Building the Kantorovich potential of five electrons on 10 sites of a honeycomb lattice

A finite lattice model has five electrons, at most one per site. Along two unit vectors at 60°, the sites are A (2,0), B (3,0), C (0,1), D (1,1), E (3,1), F (1,2), G (2,2), H (0,3), J (2,3), K (3,3):

     A B
  C D   E
     F G
    H   J K

The Coulomb pair energy 100/r is rounded to w = 100, 58, 50, 38, 33, 29, 28, 23 at squared distances r² = 1, 3, 4, 7, 9, 12, 13, 19. The mean occupations are ρ = A 0.6, B 0.4, C 0.9, D 0.9, E 0.3, F 0.6, G 0.3, H 0.5, J 0.3, K 0.2. A plan is a mixture of configurations (lists of occupied sites) with these means, and V is the least mean repulsion of any plan. No quantum state with these occupations has less.

The pair energies are
    B  C   D   E   F   G   H   J   K
A 100 58 100  58  58  50  38  33  28
B     38  58 100  50  58  33  38  33
C        100  33  58  38  50  29  23
D             50 100  58  58  38  29
E                 58 100  38  58  50
F                    100 100  58  38
G                         58 100  58
H                             50  33
J                                100

Given any potential u on the sites, call a configuration's repulsion minus its sum of u its net energy. If c is the lowest of the 252 net energies, averaging gives V ≥ c + Σ u_i ρ_i. Start from u = 0. The lowest configuration is ACEHK, so V ≥ c = 58 + 58 + 38 + 28 + 33 + 50 + 23 + 38 + 50 + 33 = 409.

If every lowest configuration has at most k electrons in a set S, but ρ(S) > k, raising u on S by δ gains δ(ρ(S) − k), until a fuller configuration ties. Each step scans many sets for an S with a large gain. It lists the configurations that are lowest, then one that ties with them soonest and its present net energy.
1. S = DF has ρ = 1.5 but gets none from ACEHK. BCDHK has 1 there, at 455, so δ = 46. Now u = (0, 0, 0, 46, 0, 46, 0, 0, 0, 0), c = 409, V ≥ 478.
2. S = ABCDEFGH has ρ = 4.5 but gets 4 from ACEHK, BCDHK. ACEFH has 5 there, at 549 − 46 = 503, so δ = 94. Now u = (94, 94, 94, 140, 94, 140, 94, 94, 0, 0), c = 33, V ≥ 525.
3. S = ADFGJ has ρ = 2.7 but gets at most 2 from ACEFH, ACEHK, BCDGH, BCDHK. ACEFJ has 3 there, at 501 − 94 − 94 − 94 − 140 = 79, so δ = 46. Now u = (140, 94, 94, 186, 94, 186, 140, 94, 46, 0), c = −59, V ≥ 557.2.
4. S = DF has ρ = 1.5 but gets 1 from ACEFH, ACEFJ, BCDGH. ADEFH has 2 there, at 658 − 140 − 186 − 94 − 186 − 94 = −42, so δ = 17. Now u = (140, 94, 94, 203, 94, 203, 140, 94, 46, 0), c = −76, V ≥ 565.7.
5. S = ACD has ρ = 2.4 but gets 2 from ACEFH, ACEFJ, ADEFH, BCDFG, BCDGH. ACDGH has 3 there, at 608 − 140 − 94 − 203 − 140 − 94 = −63, so δ = 13. Now u = (153, 94, 107, 216, 94, 203, 140, 94, 46, 0), c = −102, V ≥ 570.9.
6. S = ABCDEHJK has ρ = 4.1 but gets at most 4 from ACDGH, ACEFH, ACEFJ, ADEFH, BCDFG, BCDGH. ADEHJ has 5 there, at 521 − 153 − 216 − 94 − 94 − 46 = −82, so δ = 20. Now u = (173, 114, 127, 236, 114, 203, 140, 114, 66, 20), c = −182, V ≥ 572.9.
7. S = CDFK has ρ = 2.6 but gets at most 2 from ACDGH, ACEFH, ACEFJ, ADEFH, ADEHJ, BCDGH. ACDEF has 3 there, at 673 − 173 − 127 − 236 − 114 − 203 = −180, so δ = 2. Now u = (173, 114, 129, 238, 114, 205, 140, 114, 66, 22), c = −186, V ≥ 574.1.
8. S = K has ρ = 0.2 but gets none from ACDEF, ACDGH, ACEFH, ACEFJ, ADEFH, BCDGH. ADEFK has 1 there, at 569 − 173 − 238 − 114 − 205 − 22 = −183, so δ = 3. Now u = (173, 114, 129, 238, 114, 205, 140, 114, 66, 25), c = −186, V ≥ 574.7.
9. S = CDFHJK has ρ = 3.4 but gets 3 from ACDEF, ACDGH, ACEFH, ACEFJ, ADEFH, ADEFK, BCDGH. BCDFJ has 4 there, at 567 − 114 − 129 − 238 − 205 − 66 = −185, so δ = 1. Now u = (173, 114, 130, 239, 114, 206, 140, 115, 67, 26), c = −189, V ≥ 575.1.
10. S = CK has ρ = 1.1 but gets at most 1 from ACDEF, ACDGH, ACEFH, ACEFJ, ADEFH, ADEFK, BCDFJ, BCDGH. BCDFK has 2 there, at 527 − 114 − 130 − 239 − 206 − 26 = −188, so δ = 1. Now u = (173, 114, 131, 239, 114, 206, 140, 115, 67, 27), c = −190, V ≥ 575.2.
11. S = CDEHJK has ρ = 3.1 but gets 3 from ACDEF, ACDGH, ACEFH, ACEFJ, ADEFK, BCDFJ, BCDFK, BCDGH. ACDEH has 4 there, at 583 − 173 − 131 − 239 − 114 − 115 = −189, so δ = 1. Now u = (173, 114, 132, 240, 115, 206, 140, 116, 68, 28), c = −193, V ≥ 575.3.

The lowest configurations can now be mixed into ρ, and such a plan attains the bound:
probability | configuration | repulsion | sum of u
0.3 | ACDGH | 58 + 100 + 50 + 38 + 100 + 38 + 50 + 58 + 58 + 58 = 608 | 801
0.3 | BCDFJ | 38 + 58 + 50 + 38 + 100 + 58 + 29 + 100 + 38 + 58 = 567 | 760
0.1 | ACDEH | 58 + 100 + 58 + 38 + 100 + 33 + 50 + 50 + 58 + 38 = 583 | 776
0.1 | ACEFH | 58 + 58 + 58 + 38 + 33 + 58 + 50 + 58 + 38 + 100 = 549 | 742
0.1 | ADEFK | 100 + 58 + 58 + 28 + 50 + 100 + 29 + 58 + 50 + 38 = 569 | 762
0.1 | BCDFK | 38 + 58 + 50 + 33 + 100 + 58 + 23 + 100 + 29 + 38 = 527 | 720
Hence V = 0.3·608 + 0.3·567 + 0.1·583 + 0.1·549 + 0.1·569 + 0.1·527 = 575.3, which is 99.4 below the mean field, Σ_{i<j} w_ij ρ_i ρ_j = 674.7. Relative to that 99.4, the gap was 167% initially, 18% after step 3, 2.4% after step 6, 0.20% after step 9 and 0.10% after step 10.